Order of two Bloch levels at Y in an orthorhombic lattice with space group P222₁

A particle in the infinite continuum has H = −∇² + V, with

V = 0.3 C₁ + 0.2 C₂ + 0.3 C₃ − 0.2 C₄
C₁ = cos x
C₂ = sin x cos z
C₃ = sin y sin z
C₄ = cos x cos y

The coordinates are the phases bᵢ·r of the cell's reciprocal basis, so ∇² = ∂x² + 1.5∂y² + 0.5∂z², with energies in units of ħ²b₁²/2m. Reciprocal vectors G = (h, j, l) have integer entries, and |G|² = h² + 1.5j² + 0.5l².

At Bloch vector k = (0, 1/2, 0), sector A is even under (x, y, z) → (−x, −y, z + π) and (−x, y, −z + π). Sector B is even under (−x, y, −z + π), and odd under (−x, −y, z + π). Bound their lowest levels, E_A and E_B, and Δ = E_B − E_A.

Bounds are rounded outwards (lower ones down, upper ones up). Percentages, and bounds on Δ for this V, come from the printed numbers.

Term by term V ≥ −(0.3×1 + 0.2×1 + 0.3×1 + 0.2×1) = −1, and subdividing the cell proves V ≥ v = −0.661.

Sector A has symmetrized waves of kinetic energy 0.375, 0.875, 1.375, …, of which twelve are needed.

function | kinetic energy t | mean square
f₁ = cos(y/2) | 0.375 | 1/2
f₂ = sin(y/2) sin z | 0.875 | 1/4
f₃ = cos x cos(y/2) | 1.375 | 1/4
f₄ = cos x sin(y/2) sin z | 1.875 | 1/8
f₅ = sin x cos(y/2) cos z | 1.875 | 1/8
f₆ = cos(y/2) cos 2z | 2.375 | 1/4
f₇ = sin x sin(y/2) sin 2z | 3.375 | 1/8
f₈ = cos(3y/2) | 3.375 | 1/2
f₉ = sin(3y/2) sin z | 3.875 | 1/4
f₁₀ = cos x cos(3y/2) | 4.375 | 1/4
f₁₁ = cos x sin(3y/2) sin z | 4.875 | 1/8
f₁₂ = cos(3y/2) cos 2z | 5.375 | 1/4

C₁f₁ = f₃
C₂f₁ = f₅
C₃f₁ = (1/2) f₂ + (1/2) f₉
C₄f₁ = (1/2) f₃ + (1/2) f₁₀
Vf₁ = 0.15 f₂ + 0.2 f₃ + 0.2 f₅ + 0.15 f₉ − 0.1 f₁₀
C₁f₂ = f₄
C₂f₂ = (1/2) f₇
C₃f₂ = (1/4) f₁ − (1/4) f₆ − (1/4) f₈ + (1/4) f₁₂
C₄f₂ = −(1/2) f₄ + (1/2) f₁₁
Vf₂ = 0.075 f₁ + 0.4 f₄ − 0.075 f₆ + 0.1 f₇ − 0.075 f₈ − 0.1 f₁₁ + 0.075 f₁₂

So f₁ has energy θ = 0.375, and squared couplings (after normalization) w₂ = 0.15²/2 = 0.01125, w₃ = 0.2²/2 = 0.02, w₅ = 0.2²/4 = 0.01, w₉ = 0.15²/2 = 0.01125 and w₁₀ = 0.1²/2 = 0.005. Orthogonal to f₁ and f₂, H ≥ t + v ≥ 1.375 − 0.661 = 0.714. So E = 0.288 is a lower bound if the Schur complement of H − E on f₁ and f₂ is nonnegative. Each other function lowers that by at most the product of its couplings over t + v − E, which leaves 1/2 × [[a, b], [b, c]], with
a = 0.087 − 0.02/0.426 − 0.01/0.926 − 0.01125/2.926 − 0.005/3.426 ≥ 0.0239
c = 0.2935 − 0.04/0.926 − 0.0028125/1.426 − 0.008125/2.426 − 0.0025/3.926 − 0.0028125/4.426 ≥ 0.2437
b = 0.075
As a > 0 and ac ≥ b², E_A ≥ 0.288. From above, f₁ + u f₂ has energy (0.375 + 0.15 u + 0.4375 u²)/(1 + 0.5 u²), and u = −0.29 gives E_A ≤ 0.354.

Sector B starts at t = 0.375, 0.875, 1.375, …, of which twelve are needed.

function | t | mean square
g₁ = sin(y/2) | 0.375 | 1/2
g₂ = cos(y/2) sin z | 0.875 | 1/4
g₃ = cos x sin(y/2) | 1.375 | 1/4
g₄ = sin x sin(y/2) cos z | 1.875 | 1/8
g₅ = cos x cos(y/2) sin z | 1.875 | 1/8
g₆ = sin(3y/2) | 3.375 | 1/2
g₇ = cos(3y/2) sin z | 3.875 | 1/4
g₈ = cos 2x sin(y/2) | 4.375 | 1/4
g₉ = cos x sin(3y/2) | 4.375 | 1/4
g₁₀ = sin 2x sin(y/2) cos z | 4.875 | 1/8
g₁₁ = cos x cos(3y/2) sin z | 4.875 | 1/8
g₁₂ = cos 2x sin(3y/2) | 7.375 | 1/4

C₁g₁ = g₃
C₂g₁ = g₄
C₃g₁ = (1/2) g₂ − (1/2) g₇
C₄g₁ = −(1/2) g₃ + (1/2) g₉
Vg₁ = 0.15 g₂ + 0.4 g₃ + 0.2 g₄ − 0.15 g₇ − 0.1 g₉
C₁g₃ = (1/2) g₁ + (1/2) g₈
C₂g₃ = (1/2) g₁₀
C₃g₃ = (1/2) g₅ − (1/2) g₁₁
C₄g₃ = −(1/4) g₁ + (1/4) g₆ − (1/4) g₈ + (1/4) g₁₂
Vg₃ = 0.2 g₁ + 0.15 g₅ − 0.05 g₆ + 0.2 g₈ + 0.1 g₁₀ − 0.15 g₁₁ − 0.05 g₁₂

Here θ = 0.375, and w₂ = 0.15²/2 = 0.01125, w₃ = 0.4²/2 = 0.08, w₄ = 0.2²/4 = 0.01, w₇ = 0.15²/2 = 0.01125 and w₉ = 0.1²/2 = 0.005. Keeping g₁ and g₃, with E = 0.14 below 0.875 − 0.661:
a = 0.235 − 0.01125/0.074 − 0.01/1.074 − 0.01125/3.074 − 0.005/3.574 ≥ 0.0686
c = 0.6175 − 0.005625/1.074 − 0.0025/2.574 − 0.02/3.574 − 0.008125/4.074 − 0.00125/6.574 ≥ 0.6035
b = 0.2
As a > 0 and ac ≥ b², E_B ≥ 0.14. From above, g₁ + u g₃ has energy (0.375 + 0.4 u + 0.6875 u²)/(1 + 0.5 u²), and u = −0.37 gives E_B ≤ 0.301.

So far −0.214 ≤ Δ ≤ 0.013, which leaves the order open. Now let P project on a sector's n functions of least kinetic energy, listed above or not. Ritz's upper bound ignores the rest. Schur's lower bound keeps the couplings to them, but lowers V to −0.661 among them. Aronszajn's lowers W = V + 0.661 ≥ 0 to WP(PWP)⁻¹PW, and also bounds the second level, which Temple's inequality needs.

sector | n | Ritz (upper) | Schur | Aronszajn | Temple | (upper − best lower)/splitting | time
A | 1 | 0.38 | 0.14 | 0.16 | no bound | 435% | 5 ms
A | 3 | 0.335 | 0.312 | 0.314 | 0.261 | 42% | 4 ms
A | 9 | 0.3251 | 0.3197 | 0.3198 | 0.2913 | 10% | 5 ms
A | 20 | 0.320721 | 0.320681 | 0.320681 | 0.320225 | 0.079% | 6 ms
A | 45 | 0.32068542 | 0.32068488 | 0.32068489 | 0.32067371 | 0.0010% | 10 ms
B | 1 | 0.38 | 0.11 | 0.15 | no bound | 455% | 4 ms
B | 3 | 0.283 | 0.264 | 0.265 | 0.226 | 36% | 4 ms
B | 9 | 0.2754 | 0.2692 | 0.2694 | 0.2419 | 12% | 5 ms
B | 20 | 0.270184 | 0.270128 | 0.270129 | 0.269582 | 0.11% | 6 ms
B | 45 | 0.27013412 | 0.27013335 | 0.27013336 | 0.27012013 | 0.0015% | 8 ms

Hence −0.05055206 ≤ Δ ≤ −0.05055077, and B is lower. Among all the levels at this k (uncertified), E_A is band 2 and E_B is band 1.

First-order perturbation theory gives Δ = 0, missing the splitting. Second order gives 0.375 − 0.01125/0.5 − 0.02/1 − 0.01/1.5 − 0.01125/3.5 − 0.005/4 ≈ 0.32137 for A, which is provably too high, by about 1.4% of |Δ|. For B it gives 0.375 − 0.01125/0.5 − 0.08/1 − 0.01/1.5 − 0.01125/3.5 − 0.005/4 ≈ 0.26137, which is provably too low, by about 17% of |Δ|.

By Hellmann–Feynman, ⟨C⟩ is a level's slope in that term's amplitude. Every term has mean 0 in f₁ and g₁. The means in the converged states are uncertified, and the last column is proved.

term | mean in state A | in state B | Δ without the term
C₁ | −0.20 | −0.35 | [−0.000001, 0.000001]
C₂ | −0.06 | −0.06 | [−0.0509, −0.0508]
C₃ | −0.17 | −0.15 | [−0.0551, −0.0550]
C₄ | −0.07 | 0.18 | [−0.000001, 0.000001]